Completing the square for H₄³⁺ as a rectangle

Nuclei 1,2 (charge 1) are at height z = 0.72, 0.6 from the z axis, at azimuths 0° and 180°; nuclei 3,4 (charge 1) are at height z = −0.72, 0.6 from the z axis, at azimuths 0° and 180°. They are held fixed. An electron in ℝ³, at distances r₁, …, r₄ from them, has H = −½Δ − 1/r₁ − 1/r₂ − 1/r₃ − 1/r₄ in atomic units. We bound its ground energy E from below by an inequality that holds point by point.

Bounds are rounded outwards (lower ones down, upper ones up). Gaps, and the percentages of them closed, come from the printed numbers.

For any real vector field F, ‖∇ψ + Fψ‖² ≥ 0 shows that E is at least the infimum of W = V + ½div F − ½|F|², V being H's potential. With unit vectors uᵢ pointing away from the nuclei, div uᵢ = 2/rᵢ. So F = u₁ + u₂ + u₃ + u₄ cancels V exactly, but reaches |F| = 4 far away and proves only E ≥ −8.

The point group D₂h makes all 4 sites equivalent. The distances are
site | to 1 | to 2 | to 3 | to 4
1 | 0 | 1.2 | 1.44 | 1.87

Keep those cusps but let F = Σ fᵢuᵢ weaken with tᵢ = rᵢ/(rᵢ + 1.2). Then V + ½div F = Σ [(fᵢ − Zᵢ)/rᵢ + ½uᵢ·∇fᵢ], Zᵢ being the charges. Tuning the coefficients, and then searching among round ones nearby, gives
f₁ = 1 − 1.5t₁ − 2t₁² + 1.7t₁t₂ + 1.7t₁t₃ − 0.3t₁t₄,
and the others by symmetry. Far away every t is 1, so Σ fᵢ = 4×0.6 = 2.4 and W = −2.88. At some nearer points, in floating point, with W from the two rounded columns before it:
point | all tᵢ | all fᵢ | V + ½div F | ½F² | W
centroid | 0.44 0.44 0.44 0.44 | 0.55 0.55 0.55 0.55 | −2.831 | 0.000 | −2.831
midway 1–2 | 0.33 0.33 0.57 0.57 | 0.73 0.73 0.32 0.32 | −2.586 | 0.175 | −2.761
midway 1–3 | 0.38 0.54 0.38 0.54 | 0.68 0.39 0.68 0.39 | −2.568 | 0.222 | −2.790
1.2 beyond 1, seen from the centroid | 0.50 0.64 0.67 0.72 | 0.76 0.41 0.35 0.39 | −0.953 | 1.704 | −2.657
At a nucleus W stays finite, but can depend on the direction of approach: −2.63 ± 0.17 at 1. The lowest value that a search finds is −2.978, at the distances 1.9, 1.5, 1.3, 0.46 from the nuclei. Points prove nothing between them, so interval arithmetic covers space, up to symmetry, with about 50000 boxes, and proves W ≥ −2.98 in all of them and beyond. Hence E ≥ −2.98.

W is concave in the coefficients, so tuning them is a convex problem. The proved floors below come from unrounded coefficients, tuned with a penalty on their size and a margin far away to spare boxes; the last column is the optimum without those, on sample points and uncertified. If ten million boxes give no proof, the penalty is raised, and the table counts only the last try. Gaps are measured from the top of −2.85382 ≤ E ≤ −2.85312, which 19 Sturmian shells give in 3.0 s.
terms in fᵢ | coefficients | E ≥ | gap/(−E) | boxes | time | optimum
tᵢ | 1 | −4.77 | 67% | 1000 | 0.1 s | −4.75
up to tᵢ² | 2 | −3.92 | 37% | 4000 | 0.1 s | −3.87
up to tᵢ⁴ | 4 | −3.37 | 18% | 20000 | 0.2 s | −3.35
up to tᵢ², tᵢtⱼ | 5 | −2.98 | 4.4% | 100000 | 0.5 s | −2.97
up to tᵢ³, tᵢtⱼ | 6 | −2.899 | 1.6% | 900000 | 2.3 s | −2.897
up to tᵢ⁴, tᵢtⱼ, tᵢ²tⱼ, tᵢtⱼ² | 13 | −2.87 | 0.59% | 2000000 | 5.6 s | −2.868

From the optimum −3.87, two more powers of tᵢ close 51% of the gap, and the products tᵢtⱼ instead close 89%. Leaving out one product and its symmetric partners lowers the optimum −2.97 to −3.05 for t₁t₂ (1.2 apart) and −3.03 for t₁t₃ (1.44 apart), but widens the fourth row's optimal gap by under a fifth for t₁t₄ (1.87 apart).